Weighted clusters for the spin-1/2 J–Q model on the body-centred tetragonal lattice, J = (0.5, 1), Q = 1

Spins 1/2 sit on the infinite body-centred tetragonal lattice (square layers, each over the squares' centres of the last). Its 3D cell has one site (A), and A(0,0,1) is A shifted by (0,0,1) cells. Each cell's six bonds form two symmetry classes:
class 1, J₁ = 0.5: A–A(0,0,1), A–A(1,−1,0) (in a layer, making sheets)
class 2, J₂ = 1: A–A(1,0,0), A–A(0,1,0), A–A(1,0,1), A–A(0,1,1) (between layers, making a connected net)
H = Σ J Sᵢ·Sⱼ − Q Σ R counts each bond once, with Q = 1 and ħ = 1. Each cell has a term R on the ring A–A(0,0,1)–A(1,−1,1)–A(1,−1,0). On a ring 1–2–3–4, R = Π₁₂Π₃₄ + Π₁₄Π₂₃, with the singlet projector Πᵢⱼ = 1/4 − Sᵢ·Sⱼ. Bound the ground-state energy per site, e.

Bounds are rounded outwards (lower ones down, upper ones up), and a tiny safety margin can shift even round values. Unless stated otherwise, gaps and percentages come from the printed numbers.

Let c₁, c₂ be the means of ⟨S·S⟩ over each class and r that of ⟨R⟩ over the rings. Then e = c₁ + 4c₂ − r. One bond has S·S = −3/4, 1/4 at total spin 0, 1, with levels −0.375, 0.125 in class 1; −0.75, 0.25 in class 2. R lies between 0 and 3/2. Term by term, e ≥ −2 × 0.375 − 4 × 0.75 − 1.5 = −5.2500.

Any state bounds e from above. These repeat a unit along the given cell vectors, perhaps with commuting or disjoint gates on top, so that interval arithmetic can evaluate them on the infinite lattice.
optimized unit | repeated by | e ≤
two unentangled spins | (1,0,0) (1,−1,1) (0,1,1) | −0.75 + 10⁻⁶
one 14-site cluster | (2,1,1) (2,−3,−1) (1,0,2) | −0.9487
one 16-site cluster joined by four 4-site gates | (2,1,1) (2,−2,0) (1,0,3) | −0.9968

For Anderson's cluster bound, spread one cell's total couplings, 1 for c₁, 4 for c₂ and −1 for r, over the matching terms in a cluster, to make an operator W. Averaged over its symmetry copies, ⟨W⟩ = e in the ground state, so e ≥ λ for its lowest eigenvalue λ. The weights can be tuned, and other terms added with weights that cancel over equivalent places, since neither changes that average. These are six of 48 clusters tried with tuned weights, each the best trade-off of bound and simplicity in its size range, except V, picked as a weaker contrast:
I, a triangle with two of its 22 neighbours: A, A(1,0,0), A(0,1,0), A(1,0,1), A(0,1,1)
II, a class-1 square with four of its 26 neighbours and one further site: A, A(0,0,1), A(1,−1,1), A(1,−1,0), A(−1,0,1), A(0,1,2), A(−1,1,2), A(0,0,2), A(−1,1,1)
III, a class-1 bond with nine of its 18 neighbours: A, A(0,0,1), A(0,0,2), A(−1,0,0), A(0,−1,0), A(1,0,1), A(0,1,1), A(1,−1,0), A(−1,1,0), A(1,−1,1), A(−1,1,1)
IV, a triangle with ten of its 22 neighbours: A, A(1,0,0), A(0,1,0), A(0,0,−1), A(1,0,1), A(0,1,1), A(1,−1,0), A(−1,1,0), A(−1,0,−1), A(0,−1,−1), A(0,0,1), A(1,−1,−1), A(−1,1,−1)
V, A with its twelve neighbours: A, A(0,0,1), A(0,0,−1), A(1,−1,0), A(−1,1,0), A(1,0,0), A(−1,0,0), A(0,1,0), A(0,−1,0), A(1,0,1), A(−1,0,−1), A(0,1,1), A(0,−1,−1)
VI, A with its twelve neighbours and three further sites: A, A(0,0,−1), A(1,−1,0), A(−1,1,0), A(1,0,0), A(0,1,0), A(−1,0,−1), A(0,−1,−1), A(0,0,1), A(−1,0,0), A(0,−1,0), A(1,0,1), A(0,1,1), A(1,−1,−1), A(−1,1,−1), A(0,0,−2)

The table has certified lower bounds on e, with the number of free weights in brackets. The gap is from a row's best bound to the best trial state's energy, relative to 0.8718, that state's depth below the infinite-temperature energy −0.125.
cluster | sites | bonds by class | equal weights | tuned weights | added pair terms | added four-site terms | gap | seconds
I | 5 | 4+4 | −2.0001 | none free | none free | none free | 115% | <0.1
II | 9 | 8+8 | −2.2490 | −1.6230 (6) | −1.5691 (11) | −1.5479 (46) | 63% | 0.4
III | 11 | 10+16 | −1.7953 | −1.5058 (8) | −1.4935 (15) | −1.4039 (154) | 47% | 11
IV | 13 | 13+22 | −1.8587 | −1.4080 (19) | −1.3843 (34) | not run | 44% | 4
V | 13 | 12+24 | −1.9789 | −1.6693 (2) | −1.6693 (3) | −1.6470 (14) | 75% | 2
VI | 16 | 17+28 | −1.8688 | −1.3704 (15) | −1.3528 (33) | not run | 41% | 40
On VI, tuned weights close 57% of the gap from −1.8688 and added pair terms 2.0%. The 11 sites of III beat the 13 of V by 0.2431.

Number the sites of VI from 1 to 16. Each row's terms share its weight evenly.
for | terms | equal weight | mean in a ground state of that W | tuned weight
c₁ | 1–2 | 1/17 | −0.618 | 0.132
c₁ | 1–3, 1–4 | 2/17 | −0.230 | 0.813
c₁ | 1–9 | 1/17 | −0.053 | 0.794
c₁ | 2–14, 2–15 | 2/17 | −0.230 | −0.491
c₁ | 2–16 | 1/17 | −0.054 | 0.091
c₁ | 3–14, 4–15 | 2/17 | −0.671 | −0.665
c₁ | 5–6, 7–8 | 2/17 | −0.460 | 0.058
c₁ | 5–12, 6–13, 7–10, 8–11 | 4/17 | −0.517 | 0.151
c₁ | 10–11, 12–13 | 2/17 | −0.452 | 0.117
c₂ | 1–5, 1–6, 1–7, 1–8 | 4/7 | 0.006 | 1.013
c₂ | 1–10, 1–11, 1–12, 1–13 | 4/7 | −0.008 | 1.605
c₂ | 2–5, 2–6, 2–7, 2–8 | 4/7 | −0.009 | 0.209
c₂ | 3–5, 3–8, 4–6, 4–7 | 4/7 | 0.048 | 0.329
c₂ | 3–11, 3–12, 4–10, 4–13 | 4/7 | −0.074 | 0.285
c₂ | 5–14, 6–15, 7–15, 8–14 | 4/7 | −0.058 | 0.074
c₂ | 9–10, 9–11, 9–12, 9–13 | 4/7 | −0.049 | 0.485
r | 2–1–3–14, 15–4–1–2 | −0.5 | 1.312 | −1
r | 6–13–12–5, 7–10–11–8 | −0.5 | 1.452 | 0
Equal weights let c₁ be −0.671 on 3–14 but −0.053 on the equivalent 1–9. Tuning gives these two terms the weights −0.33 and 0.79, and both means become −0.288 in a mixture of the tuned W's lowest states. For total Sᶻ = 1, 2, 3, 4, 5, W's lowest levels are −1.3705, −1.3705, −1.3705, −1.3705, −1.3658, and no other sector goes below the least of them. With these rounded weights, interval Cholesky factorization proves W ≥ −1.3705, so e ≥ −1.3705. The table's −1.3704 comes from a separate certificate, with the weights tuned to seven decimals.

That optimum still tells apart operators that the lattice makes equivalent. Added terms equalize the sets (a), (b) and (c) in turn, each the best of up to four tried, using 13 of the 18 further free weights.
set | added terms | mean just before its turn | weight
(a) | S·S on 2–10, 2–11, 2–12, 2–13 | −0.004 | −0.208
(a) | S·S on 3–6, 3–7, 4–5, 4–8 | 0.032 | 0.054
(a) | S·S on 3–10, 3–13, 4–11, 4–12 | 0.045 | 0.111
(a) | S·S on 5–9, 6–9, 7–9, 8–9 | 0.074 | 0.188
(a) | S·S on 5–15, 6–14, 7–14, 8–15 | 0.001 | −0.04
(a) | S·S on 5–16, 6–16, 7–16, 8–16 | 0.032 | 0.027
(a) | S·S on 10–15, 11–14, 12–14, 13–15 | −0.034 | −0.132
(b) | S·S on 1–14, 1–15 | 0.154 | −0.31
(b) | S·S on 2–3, 2–4 | 0.165 | 0.036
(b) | S·S on 3–9, 4–9 | 0.192 | 0.171
(b) | S·S on 5–13, 6–12, 7–11, 8–10 | 0.218 | 0.131
(b) | S·S on 14–16, 15–16 | 0.178 | −0.028
(c) | S·S on 1–16 | 0.144 | 0.062
(c) | S·S on 2–9 | 0.121 | −0.065
(c) | S·S on 3–4 | 0.126 | 0.006
(c) | S·S on 14–15 | 0.122 | −0.003
The 18 earlier weights are now 0.12, 0.891, 0.821, −0.543, 0.09, −0.72, 0.065, 0.167, 0.109, 1.263, 1.539, 0.233, 0.259, 0.307, 0.003, 0.396, −1.004, 0.004. With this rounding, W ≥ −1.3534, so e ≥ −1.3534, a gain of 0.0171. With unrounded weights, the three steps bring 50%, 46% and 4% of the gain. The table's −1.3528 comes from a separate certificate, with all 33 free weights tuned to seven decimals.

The best lower bound is the table's entry for VI with added pair terms, whose certificate isn't printed. So −1.3528 ≤ e ≤ −0.9968, which is 0.2468 to 0.6028 below the unentangled state's −0.75. Diagonalizing 15 sites with periods (2,1,2) (2,−1,−1) (1,−2,1) gives an uncertified −0.9789, which the upper bound rules out for the infinite lattice.
uncertified mean | optimum of cluster VI | best trial state | difference × coefficient in e
c₁ | −0.3069 | −0.2746 | 0.0323
c₂ | −0.0398 | −0.0057 | 0.1364
r | 0.8865 | 0.6993 | 0.1872
The last column adds up to 0.3559, which differs from cluster VI's gap of 0.3560 owing to rounding.

Retuning cluster IV, without added terms, at other values of Q gives these bounds, beside its uncertified means:
Q | e ≥ | c₁ | c₂ | r
0.25 | −1.0840 | 0.23 | −0.33 | 0.02
0.5 | −1.1042 | 0.11 | −0.28 | 0.21
0.75 | −1.2100 | −0.16 | −0.13 | 0.68
1.25 | −1.6291 | −0.29 | −0.05 | 0.90
1.5 | −1.8559 | −0.30 | −0.04 | 0.92
2 | −2.3189 | −0.32 | −0.03 | 0.93
Used as a trial state at another Q, the original ground state has energy e + (−r)(Q − 1), which can't be below that row's bound. Since e ≤ −0.9968, Q = 2 gives r ≤ (−2.3189 + 0.9968)/(−1) ≤ 1.323.